Stretching zero-point energy of difluoroacetonitrile

Consider the 5 bonds of difluoroacetonitrile (SMILES N#CC(F)F), leaving out all other motion: 1 and 2 are C–F (1.348 Å, a = 2.09 Å⁻¹); 3 is C–C (1.484 Å, a = 1.87 Å⁻¹); 4 is C–N (1.156 Å, a = 2.15 Å⁻¹); 5 is C–H (1.104 Å, a = 1.95 Å⁻¹). With Δrᵢ a bond's extension and aᵢ its Morse parameter, let xᵢ = aᵢΔrᵢ ∈ ℝ, pᵢ = −i∂/∂xᵢ and yᵢ = 1 − exp(−xᵢ). Wilson's kinetic matrix and B3LYP/def2-SVP force constants, rounded and without couplings under 0.4%, give symmetric matrices g and f. In cm⁻¹, H = p·gp + y·fy, with

p·gp = 10.01(p₁² + p₂²) + 9.825p₃² + 12.06p₄² + 68.95p₅² − 4.007p₁p₂ − 3.686(p₁p₃ + p₂p₃) − 3.736(p₁p₅ + p₂p₅) − 11.29p₃p₄ − 3.579p₃p₅,
y·fy = 36820(y₁² + y₂²) + 35310y₃² + 110600y₄² + 34580y₅² + 9066y₁y₂ + 7897(y₁y₃ + y₂y₃) + 2693(y₁y₅ + y₂y₅) − 1068y₃y₄ + 1969y₃y₅.

Bound its lowest eigenvalue E. All claims are about this model, not about experiment.

Bounds, including any figure marked "at least", are rounded outwards (lower ones down, upper ones up); within lower bounds, ε and d·η/2 are rounded up, and the bonds' energies down. The percentages below come from the printed numbers.

Uncoupled, each bond would be a Morse oscillator with energy √(gᵢᵢfᵢᵢ) − gᵢᵢ/4, in all 2·604.596 + 586.544 + 1151.903 + 1526.877 = 4474.516. Since |2gᵢⱼpᵢpⱼ| ≤ ε(gᵢᵢpᵢ² + gⱼⱼpⱼ²) for ε = |gᵢⱼ|/√(gᵢᵢgⱼⱼ), and likewise for f, paying for the cross terms leaves the shares (0.541, 0.541, 0.04, 0.481, 0.787) of the gᵢᵢ and (0.728, 0.728, 0.742, 0.991, 0.895) of the fᵢᵢ. So E ≥ 2·379.64 + 101.37 + 795.92 + 1282.35 = 2938.92, and with one quantum in bond 3 the next level is at least 3141.08.

Completing a square with any vector field F(x) gives p·gp ≥ div F − F·g⁻¹F. Take F = N(y − η) for a matrix N with diagonal d, so that div F = Σdᵢ(1 − yᵢ), and put η = f⁻¹d/2. What remains is a quadratic form, and

E ≥ tr N − d·η/2 whenever f − Nᵀg⁻¹N ⪰ 0.

For N = diag(465, 465, 263.9, 787.2, 1434.3) that matrix has the pivots 12200, 11800, 24000, 16600, 7.90, and E ≥ 3415.4 − 18.47. The choice N = √(gf) makes the matrix vanish. Its trace is half the sum of the harmonic frequencies 872.3, 1165.9, 1245.6, 2410.0, 3083.7, which before their rounding is at least 4388.79. It has d = (589.20, 589.20, 532.77, 1135.69, 1541.94) and η = (0.00587, 0.00587, 0.00570, 0.00516, 0.0217), whose unrounded values give d·η/2 ≤ 24.63.

From above, take the product of exp(−bᵢ(1 − mᵢ)xᵢ + bᵢyᵢ), with b = (60.65, 60.65, 59.95, 95.76, 22.39) and means ⟨y⟩ = m = (0.00602, 0.00602, 0.00647, 0.00525, 0.0217). Its energy is 2225.60 (kinetic) + 2225.94 (variances) + 25.37 (m·fm). Ritz's method multiplies it by polynomials in y. Each distance below is to the best opposite bound, 4364.16 or 4364.50, relative to the anharmonic correction 24.63.

method | bound | distance | time
N diagonal | ≥ 3396.93 | 3930% | 40 ms
N on bonds that meet (19 entries) | ≥ 4342.1 | 91% | 40 ms
N full (25 entries) | ≥ 4364.16 | 1.4% | 10 ms
degree 0 (1 function) | ≤ 4477.0 | 458% | 30 ms
degree 2 (21 functions) | ≤ 4374.4 | 42% | 30 ms
degree 4 (126 functions) | ≤ 4365.5 | 5.4% | 40 ms
degree 6 (462 functions) | ≤ 4364.61 | 1.8% | 50 ms
degree 8 (1287 functions) | ≤ 4364.51 | 1.4% | 70 ms
degree 12 (6188 functions) | ≤ 4364.50 | 1.4% | 200 ms

Temple's inequality cannot start, since 3141.08 is 1220 below the trial energy. So 4364.16 ≤ E ≤ 4364.50 for difluoroacetonitrile, and the uncoupled value is too high by at least 110.

Forcing some entries of N to zero, and maximizing its trace again, shows what the 5 kinds of pair with the largest |NᵢⱼNⱼᵢ| are worth; the loss is the fall in the lower bound. Couplings are relative to the geometric mean of the diagonal, and the correlation of the y's is the Ritz state's.

pairs | bonds | in g | in f | correlation | loss
(3,4) | C–C, C–N | −0.519 | −0.009 | −0.263 | 450
(1,3) (2,3) | C–F, C–C | −0.186 | 0.110 | −0.153 | 89
(1,2) | C–F, C–F | −0.200 | 0.123 | −0.159 | 60
(3,5) | C–C, C–H | −0.069 | 0.028 | −0.042 | 18
(1,4) (2,4) | C–F, C–N | 0 | 0 | −0.006 | 20

For other masses, recalculate the full N, and the Ritz value at degree 12 with b and m adapted to the new g. A deuteron on bond 5 makes g₅₅ = 37.17 and 3956.93 ≤ E ≤ 3957.28.

Gaps and ratios use the printed bounds unless stated. Intermediate decimals and uncertified values are each rounded from full precision. The final lower bound is that of the full N, kept to eight decimals.